Weighted clusters for the spin-1/2 ring-exchange model on the tetragonal lattice, J = (1, 0.2), K = 0.2

Spins 1/2 sit on the infinite tetragonal lattice (square layers in a simple stack). Its 3D cell has one site (A), and A(1,0,0) is A shifted by (1,0,0) cells. Each cell's three bonds form two symmetry classes:
class 1, J₁ = 1: A–A(1,0,0), A–A(0,1,0) (in a layer, making sheets)
class 2, J₂ = 0.2: A–A(0,0,1) (between layers, making chains)
H = Σ J Sᵢ·Sⱼ + K Σ R counts each bond once, with K = 0.2 and ħ = 1. Each cell has a term R on the ring A–A(0,1,0)–A(1,1,0)–A(1,0,0). It is the cyclic permutation of the four spins plus its inverse. Bound the ground-state energy per site, e.

Bounds are rounded outwards (lower ones down, upper ones up), and a tiny safety margin can shift even round values. Unless stated otherwise, gaps and percentages come from the printed numbers.

Let c₁, c₂ be the means of ⟨S·S⟩ over each class and r that of ⟨R⟩ over the rings. Then e = 2c₁ + 0.2 c₂ + 0.2 r. One bond has S·S = −3/4, 1/4 at total spin 0, 1, with levels −0.75, 0.25 in class 1; −0.15, 0.05 in class 2. R lies between −2 and 2. Term by term, e ≥ −2 × 0.75 − 0.15 − 0.4 = −2.0500.

Any state bounds e from above. These repeat a unit along the given cell vectors, perhaps with commuting or disjoint gates on top, so that interval arithmetic can evaluate them on the infinite lattice.
optimized unit | repeated by | e ≤
two unentangled spins | (1,1,0) (1,0,1) (0,1,1) | −0.55 + 10⁻⁶
one 16-site cluster | (2,−1,−1) (1,2,1) (0,2,−2) | −0.6428
one 14-site cluster joined by three 4-site gates | (2,−1,1) (1,2,−1) (1,−1,−2) | −0.6693

For Anderson's cluster bound, spread one cell's total couplings, 2 for c₁, 0.2 for c₂ and 0.2 for r, over the matching terms in a cluster, to make an operator W. Averaged over its symmetry copies, ⟨W⟩ = e in the ground state, so e ≥ λ for its lowest eigenvalue λ. The weights can be tuned, and other terms added with weights that cancel over equivalent places, since neither changes that average. These are five of 28 clusters tried with tuned weights, each the best trade-off of bound and simplicity in its size range, except IV, picked as a weaker contrast:
I, A with five of its six neighbours and two further sites: A, A(−1,0,0), A(0,0,1), A(0,0,−1), A(0,1,0), A(0,−1,0), A(−1,1,0), A(−1,−1,0)
II, A with its six neighbours and two further sites: A, A(−1,0,0), A(0,0,1), A(0,0,−1), A(1,0,0), A(0,1,0), A(0,−1,0), A(−1,1,0), A(−1,−1,0)
III, A with its six neighbours and four further sites: A, A(0,0,1), A(0,0,−1), A(1,0,0), A(−1,0,0), A(0,1,0), A(0,−1,0), A(1,1,0), A(1,−1,0), A(−1,1,0), A(−1,−1,0)
IV, a class-1 square with eight of its 16 neighbours: A, A(1,0,0), A(1,1,0), A(0,1,0), A(0,0,1), A(0,0,−1), A(1,0,1), A(1,0,−1), A(0,1,1), A(0,1,−1), A(1,1,1), A(1,1,−1)
V, a class-1 bond with its ten neighbours and four further sites: A, A(1,0,0), A(−1,0,0), A(2,0,0), A(0,0,1), A(0,0,−1), A(1,0,1), A(1,0,−1), A(0,1,0), A(0,−1,0), A(1,1,0), A(1,−1,0), A(−1,1,0), A(−1,−1,0), A(2,1,0), A(2,−1,0)

The table has certified lower bounds on e, with the number of free weights in brackets. The gap is from a row's best bound to the best trial state's energy, relative to 0.7193, that state's depth below the infinite-temperature energy 0.05.
cluster | sites | bonds by class | equal weights | tuned weights | added pair terms | added four-site terms | gap | seconds
I | 8 | 7+2 | −0.8882 | −0.8357 (3) | −0.8298 (6) | −0.8184 (24) | 21% | 0.4
II | 9 | 8+2 | −0.9029 | −0.8197 (4) | −0.8121 (11) | −0.7839 (76) | 16% | 1
III | 11 | 12+2 | −0.8582 | −0.7656 (1) | −0.7570 (3) | −0.7529 (11) | 12% | 1
IV | 12 | 12+8 | −0.9245 | −0.9230 (2) | −0.9229 (3) | −0.9229 (15) | 35% | 2
V | 16 | 19+4 | −0.8705 | −0.7476 (7) | −0.7353 (19) | not run | 9.2% | 27
On V, tuned weights close 61% of the gap from −0.8705 and added pair terms 6.1%. The 11 sites of III beat the 12 of IV by 0.17.

Number the sites of V from 1 to 16. Each row's terms share its weight evenly.
for | terms | equal weight | mean in a ground state of that W | tuned weight
c₁ | 1–2 | 2/19 | −0.381 | 0.34
c₁ | 1–3, 2–4 | 4/19 | −0.141 | 0.34
c₁ | 1–9, 1–10, 2–11, 2–12 | 8/19 | −0.135 | 0.8
c₁ | 3–13, 3–14, 4–15, 4–16 | 8/19 | −0.362 | 0.16
c₁ | 5–7, 6–8 | 4/19 | −0.687 | 0
c₁ | 9–11, 10–12 | 4/19 | −0.324 | 0.16
c₁ | 9–13, 10–14, 11–15, 12–16 | 8/19 | −0.470 | 0.2
c₂ | 1–5, 1–6, 2–7, 2–8 | 0.2 | −0.190 | 0.2
r | 1–9–11–2, 10–1–2–12 | 1/15 | −0.523 | 0.09
r | 2–11–15–4, 3–13–9–1, 12–2–4–16, 14–3–1–10 | 2/15 | −0.806 | 0.11
Equal weights let c₁ be −0.687 on 5–7 but −0.135 on the equivalent 1–9. Tuning gives these two terms the weights 0 and 0.20, and both means become −0.317 in a mixture of the tuned W's lowest states. For total Sᶻ = 0, 1, 2, 3, 4, W's lowest levels are −0.7476, −0.7428, −0.7323, −0.7155, −0.6914, and no other sector goes below the least of them. With these rounded weights, interval Cholesky factorization proves W ≥ −0.7476, so e ≥ −0.7476.

That optimum still tells apart operators that the lattice makes equivalent. Added terms equalize the sets (a), (b) and (c) in turn, each the best of up to four tried, using seven of the twelve further free weights.
set | added terms | mean just before its turn | weight
(a) | S·S on 1–15, 1–16, 2–13, 2–14 | −0.201 | 0.1094
(a) | S·S on 3–11, 3–12, 4–9, 4–10 | −0.273 | −0.032
(a) | S·S on 9–12, 10–11 | −0.258 | −0.0206
(a) | S·S on 9–14, 10–13, 11–16, 12–15 | −0.262 | −0.0568
(b) | S·S on 1–11, 1–12, 2–9, 2–10 | 0.215 | −0.1358
(b) | S·S on 1–13, 1–14, 2–15, 2–16 | 0.215 | −0.1746
(b) | S·S on 3–9, 3–10, 4–11, 4–12 | 0.228 | 0.3104
(c) | S·S on 1–7, 1–8, 2–5, 2–6 | 0.205 | −0.2089
(c) | S·S on 3–5, 3–6, 4–7, 4–8 | 0.217 | 0.0276
(c) | S·S on 5–9, 5–10, 6–9, 6–10, 7–11, 7–12, 8–11, 8–12 | 0.219 | 0.1813
The ten earlier weights are now 0.3539, 0.4044, 0.8297, 0.1547, 0.0064, 0.0964, 0.1545, 0.2, 0.0894, 0.1106. With this rounding, W ≥ −0.7365, so e ≥ −0.7365, a gain of 0.0111. With unrounded weights, the three steps bring 57%, 26% and 17% of the gain. The table's −0.7353 comes from a separate certificate, with all 19 free weights tuned to seven decimals.

The best lower bound is the table's entry for V with added pair terms, whose certificate isn't printed. So −0.7353 ≤ e ≤ −0.6693, which is 0.1193 to 0.1853 below the unentangled state's −0.55. Diagonalizing 16 sites with periods (2,−1,−1) (1,2,1) (0,2,−2) gives an uncertified −0.7254.
uncertified mean | optimum of cluster V | best trial state | difference × coefficient in e
c₁ | −0.3125 | −0.3108 | 0.0034
c₂ | −0.2519 | −0.1950 | 0.0114
r | −0.2992 | −0.0434 | 0.0512
The last column adds up to 0.0660, which is cluster V's gap.

Retuning cluster III, without added terms, at other values of K gives these bounds, beside its uncertified means:
K | e ≥ | c₁ | c₂ | r
−0.4 | −1.0431 | −0.34 | −0.10 | 0.87
−0.2 | −0.8856 | −0.36 | −0.15 | 0.68
0 | −0.7776 | −0.37 | −0.20 | 0.38
0.4 | −0.9250 | −0.23 | −0.12 | −1.12
0.6 | −1.1720 | −0.16 | −0.06 | −1.41
1 | −1.7401 | −0.15 | −0.04 | −1.43
Used as a trial state at another K, the original ground state has energy e + (r)(K − 0.2), which can't be below that row's bound. Since e ≤ −0.6693, K = 0.6 gives r ≥ (−1.1720 + 0.6693)/0.4 ≥ −1.257 and K = −0.2 gives r ≤ (−0.8856 + 0.6693)/(−0.4) ≤ 0.541.